Moment hierarchy for the spin-1/2 Heisenberg model on the doubled tungsten carbide net, J = (1, 1)

Spins 1/2 sit on the infinite doubled tungsten carbide net (two copies, or layers, joined site by site). Its 3D cell has four sites (A1 to A4), and A3(−1,0,0) is A3 shifted by (−1,0,0) cells. Each cell's 14 bonds form two symmetry classes:
class 1, J₁ = 1: A1–A3, A1–A3(−1,0,0), A1–A3(0,1,0), A1–A3(0,0,1), A1–A3(−1,0,1), A1–A3(0,1,1), A2–A4, A2–A4(−1,0,0), A2–A4(0,1,0), A2–A4(0,0,1), A2–A4(−1,0,1), A2–A4(0,1,1) (in a layer, making separate nets)
class 2, J₂ = 1: A1–A2, A3–A4 (rungs, making dimers)
H = Σ J Sᵢ·Sⱼ counts each bond once, with ħ = 1. Bound the ground-state energy per site, e.

Bounds and proved ranges are rounded outwards (lower ends down, upper ends up), and a tiny safety margin can shift even round values. Gaps and percentages come from the printed numbers.

Let c₁, c₂ be the means of ⟨S·S⟩ over each class. Then e = 3c₁ + 0.5 c₂. Squares give a first bound. Their four-spin terms cancel by S×S = iS, and an unbonded pair is given its extreme S·S.
Let S be A1's spin, and L₁ the sum over A3, A3(−1,0,0), A3(0,1,0), A3(0,0,1), A3(−1,0,1), A3(0,1,1) and L₂ the spin of A2. For U = −4.5 S − 0.5 L₁ − 0.5 L₂ + iS×(L₁ + L₂) and V = 2.2 + S·(L₁ + L₂),
  0 ≤ U†·U + V² = 20.0275 + 15.9 S·L₁ + 15.9 S·L₂ + L₁² + 2L₁·L₂ + L₂².
On average S·L₁ = 6c₁, S·L₂ = c₂, L₁² ≤ 12, L₁·L₂ ≤ 1.5 and L₂² = 0.75, so 95.4 c₁ + 15.9 c₂ ≥ −35.7775.
Multiplying by 0.03145 gives e ≥ −1.12521 + R, with the remainder R = −0.00033 c₁ − 0.00006 c₂ (rounded away from zero). Since c₁ ≤ 1/4 and c₂ ≤ 1/4, R ≥ −0.0001. So e ≥ −1.1254.

Any state bounds e from above. These repeat a unit along the given cell vectors, perhaps with commuting or disjoint gates on top, so that interval arithmetic can evaluate them on the infinite lattice.
optimized unit | repeated by | e ≤
four unentangled spins | (1,0,0) (0,1,0) (0,0,1) | −0.875 + 10⁻⁶
four spins with 14 commuting gates exp(−iθSᶻSᶻ), one a bond, in local axes | (1,0,0) (0,1,0) (0,0,1) | −1.0085
one 16-site cluster | (2,2,0) (1,0,1) (0,1,1) | −0.9534
one 16-site cluster joined by four 4-site gates | (1,2,0) (1,0,1) (1,0,−1) | −0.9947

The matrix ⟨P†Q⟩ over any list of operators is positive semidefinite in every state. A ground state averaged over symmetries keeps its energy, so entries can be equated under translations and 48 point operations, and many vanish or coincide by spin symmetries and time reversal. Optimizing over the remaining entries, or moments, is a semidefinite program, whose dual certificate is verified in interval arithmetic. The list is centred on A1, with 1 included, and reach is the sum of an operator's sites' distances from the centre, in bonds. For example, with A1, A3, A2 as sites 0 to 2, the matrix's real part, summed over components, includes
P \ Q | S₀ | S₁ | S₂ | iS₀×S₁ | iS₀×S₂
S₀ | 3/4 | c₁ | c₂ | −c₁ | −c₂
S₁ | c₁ | 3/4 | ⟨S₁·S₂⟩ | c₁ | 0
S₂ | c₂ | ⟨S₁·S₂⟩ | 3/4 | 0 | c₂
iS₀×S₁ | −c₁ | c₁ | 0 | 3/8 − (1/2)c₁ | (1/2)⟨S₁·S₂⟩
iS₀×S₂ | −c₂ | 0 | c₂ | (1/2)⟨S₁·S₂⟩ | 3/8 − (1/2)c₂

rung | operators added (how many) | moments | e ≥ | relative gap to −1.0085 | uncertified c₁, c₂ | seconds
1 | Sᵢ to reach 1 (8) | 6 | −2.6251 | 160% | −0.75, −0.75 | <0.1
2 | Sᵢ to reach 3 (96) | 71 | −2.6251 | 160% | −0.75, −0.75 | <0.1
3 | Sᵢ·Sⱼ on bonds to reach 5 (189) | 337 | −1.6457 | 63% | −0.47, −0.47 | 0.7
4 | Sᵢ×Sⱼ on bonds to reach 3 (49) | 451 | −1.0812 | 7.2% | −0.31, −0.31 | 0.7
5 | rank-2 SᵢSⱼ on bonds to reach 3 (49) | 451 | −1.0812 | 7.2% | −0.31, −0.31 | 1
6 | products of spins two steps apart to reach 2 (141) | 1155 | −1.0509 | 4.2% | −0.30, −0.30 | 2
7 | three-spin products to reach 2 (84) | 1312 | −1.0504 | 4.2% | −0.30, −0.30 | 3
8 | Sᵢ to reach 4 (212); Sᵢ×Sⱼ on bonds to reach 5 (189); rank-2 SᵢSⱼ on bonds to reach 5 (189) | 3034 | −1.0445 | 3.6% | −0.30, −0.30 | 22
Rank 2 is the symmetric traceless part of the tensor product, and pairs two steps apart get all three products. Three-spin products live on connected triples, as Sᵢ(Sⱼ·Sₖ) and Sᵢ·(Sⱼ×Sₖ). The levels of a three-arm star require 2c₁ + c₂ ≥ −1.25, but rungs 1, 2 and 3 have −2.25, −2.25 and −1.41. Rung 4 has −0.93.

Starting from rung 7's −1.0504, each group of operators is either dropped or extended by one shell, and the extensions' gains were used to choose rung 8:
operators | e ≥ if dropped | next reach (how many) | moments | e ≥ if extended
Sᵢ | −1.0771 | 4 (212) | 2052 | −1.0473
Sᵢ·Sⱼ on bonds | −1.0509 | not run | – | –
Sᵢ×Sⱼ on bonds | −1.0641 | 5 (189) | 2294 | −1.0472
rank-2 SᵢSⱼ on bonds | −1.0504 | 5 (189) | 2294 | −1.0504
products of spins two steps apart | −1.0724 | not run | – | –
three-spin products | −1.0509 | 3 (252) | 1710 | −1.0498
Dropping Sᵢ costs most, 0.0267 or 64% of that rung's gap. Adding Sᵢ·Sⱼ on bonds gained 0.9794 at first, but only 0.0005 of that is lost by dropping them now.

Rung 8 raises the −1.1254 worked out above to −1.0445, with a separate certificate that isn't printed. So −1.0445 ≤ e ≤ −1.0085, which is 0.1335 to 0.1695 below the unentangled state's −0.875. Quantum Monte Carlo on 864 sites at temperature 1/40 gives an uncertified −1.0237 ± 0.0001, 58% of the way from the lower bound to the upper. Minimizing and maximizing a mean under rung 7 and e ≤ −1.0085 bounds it too.
symmetry-averaged mean | rung 8, uncertified | best trial state | proved range
c₁ | −0.298 | −0.288 | −0.310 to −0.264
c₂ | −0.300 | −0.288 | −0.432 to −0.157
S·S on A1–A1(1,0,0) (2 steps) | 0.220 | not run | 0.156 to 0.248
S·S on A1–A1(0,0,1) (2 steps) | 0.227 | not run | ≥ 0.148
S·S on A1–A3(1,1,0) (3 steps) | −0.219 | not run | −0.283 to −0.107
S·S on A1–A2(1,0,0) (3 steps) | −0.219 | not run | −0.284 to −0.095
S·S on A1–A4(1,1,0) (4 steps) | 0.217 | not run | not run

At other values of the spin S, rung 7 and a state with commuting gates, its repeating unit and angles chosen afresh for each row, give these bounds, beside the rung's uncertified means, all divided by S²:
S | e/S² ≥ | e/S² ≤ | relative gap | c₁ | c₂ | S·S on A1–A1(1,0,0)
1 | −3.8362 | −3.7587 | 2.1% | −1.10 | −1.10 | 0.94
3/2 | −3.7209 | −3.6705 | 1.4% | −1.06 | −1.06 | 0.96
2 | −3.6645 | −3.6272 | 1.0% | −1.05 | −1.05 | 0.97
5/2 | −3.6311 | −3.6014 | 0.82% | −1.04 | −1.04 | 0.98
3 | −3.6089 | −3.5843 | 0.69% | −1.03 | −1.03 | 0.98